Is FMgCl linear or bent?

Let ρ be the departure of the F–Mg–Cl angle of FMgCl from 180°, in radians, and model the bend as motion in a whole plane with radius ρ. In cm⁻¹,

H = −1.12∇² + V, V = 4102ρ² + 212ρ⁴.

V was fitted to MP2/def2-TZVPP energies along a relaxed scan to ρ = 0.8 (rms error 1 cm⁻¹), and K = 1.12 comes from the mass-weighted length of that path's inner part; the rounded numbers define H. Its levels E(n, ℓ) have n radial nodes and angular momentum ℓ. Bound γ = 1 − 4[E(0,1) − E(0,0)]/[E(1,0) − E(0,0)], which is −1 for a harmonic linear molecule and +1 for a rigidly bent one. All claims are about this model, not about experiment.

Bounds, including derived ones, are rounded outwards (lower ones down, upper ones up). Slacks come from the printed numbers.

V is lowest at 180°, with harmonic quantum 2√(1.12·4102) = 135.6. Put t = ρ². The uncertainty relation in sector ℓ is ⟨−∇²⟩⟨t⟩ ≥ (ℓ + 1)², so a line under V(t) gives a bound. V exceeds its tangent at t = b by 212(t − b)². For ℓ = 0, b = 0.02 gives −0.0848 + 2√(1.12·4110.48), so E(0,0) ≥ 135.616. For ℓ = 1, b = 0.03 gives −0.191 + 4√(1.12·4114.72), so E(0,1) ≥ 271.35. For ℓ = 2, b = 0.05 gives −0.530 + 6√(1.12·4123.2), so E(0,2) ≥ 407.20.

From above, the radial function ρ^p exp(−kt) has ⟨tʲ⟩ = (p + 1)…(p + j)/(2k)ʲ and kinetic energy 2Kk(1 + ℓ²/p), or 2Kk at ℓ = 0. For ℓ = 0, p = 0 and k = 30.3 give kinetic energy 67.87200 and ⟨V⟩ = 67.68977 + 0.11546, so E(0,0) ≤ 135.6773. For ℓ = 1, p = 1 and k = 30.3 give kinetic energy 135.74400 and ⟨V⟩ = 135.37954 + 0.34637, so E(0,1) ≤ 271.4700. For ℓ = 2, p = 2 and k = 30.4 give kinetic energy 204.28800 and ⟨V⟩ = 202.40132 + 0.68819, so E(0,2) ≤ 407.3776.

Barta's bound, the least local energy Hψ/ψ of a nodeless radial function, can follow the shape of V. The function exp(−30.9965t)(1 + 1.13t)^0.63 has local energy

(135.675 + 306.97t + 155.518t² + 220.793t³ + 270.703t⁴)/(1 + 1.13t)²,

which dips to 135.67501 at t = 0 and 135.67517 at t = 0.037. The table gives its minimum, checked by Sturm's theorem, and each bound's slack, which is its distance to the opposite bound in the last row of the final table, relative to the zero-point energy 135.7.

ℓ | Barta's function | bound | slack | slack of the tangent | slack from above
0 | exp(−30.9965t)(1 + 1.13t)^0.63 | 135.6750 | 0.0016% | 0.045% | 8.1×10⁻⁵%
1 | ρ exp(−31.218t)(1 + 0.837t)^1.1 | 271.4621 | 0.0056% | 0.088% | 0.00027%
2 | ρ² exp(−31.9764t)(1 + 0.476t)^3.5 | 407.3717 | 0.0039% | 0.13% | 0.00041%

E(1,0) has a node, so Barta's bound does not reach it. Write V = −1.160912 + 4133.376ρ² + 212(ρ² − 0.074)², and replace the square of R = ρ² − 0.074 by RPR ≤ R², where P projects on N states of the oscillator in front, as Bazley and Fox do. That lowers every level and leaves a finite matrix. With Ritz values from above, in N + 1 states:

N | E(0,0) | E(0,1) | E(0,2) | E(1,0) | γ | time
1 | [135.619, 135.678] | [271.35, 271.47] | [407.20, 407.38] | [407.13, 407.50] | [−1.0019, −0.9960] | 20 ms
2 | [135.67719, 135.67720] | [271.46963, 271.46964] | [407.37704, 407.37705] | [407.26, 407.50] | [−1.0001, −0.9982] | 10 ms
3 | [135.67719, 135.67720] | [271.46963, 271.46964] | [407.37704, 407.37705] | [407.49215, 407.49216] | [−0.998308, −0.998306] | 10 ms

So in this model FMgCl is close to the linear limit. E(1,0) − E(0,2), which is zero for an oscillator, lies in [0.11510, 0.11512]; first order in 212ρ⁴ gives 2·212·1.12/4102 = 0.116.

Gaps and ratios use the printed bounds unless stated. Intermediate decimals and uncertified values are each rounded from full precision. The verdict uses the row N = 3.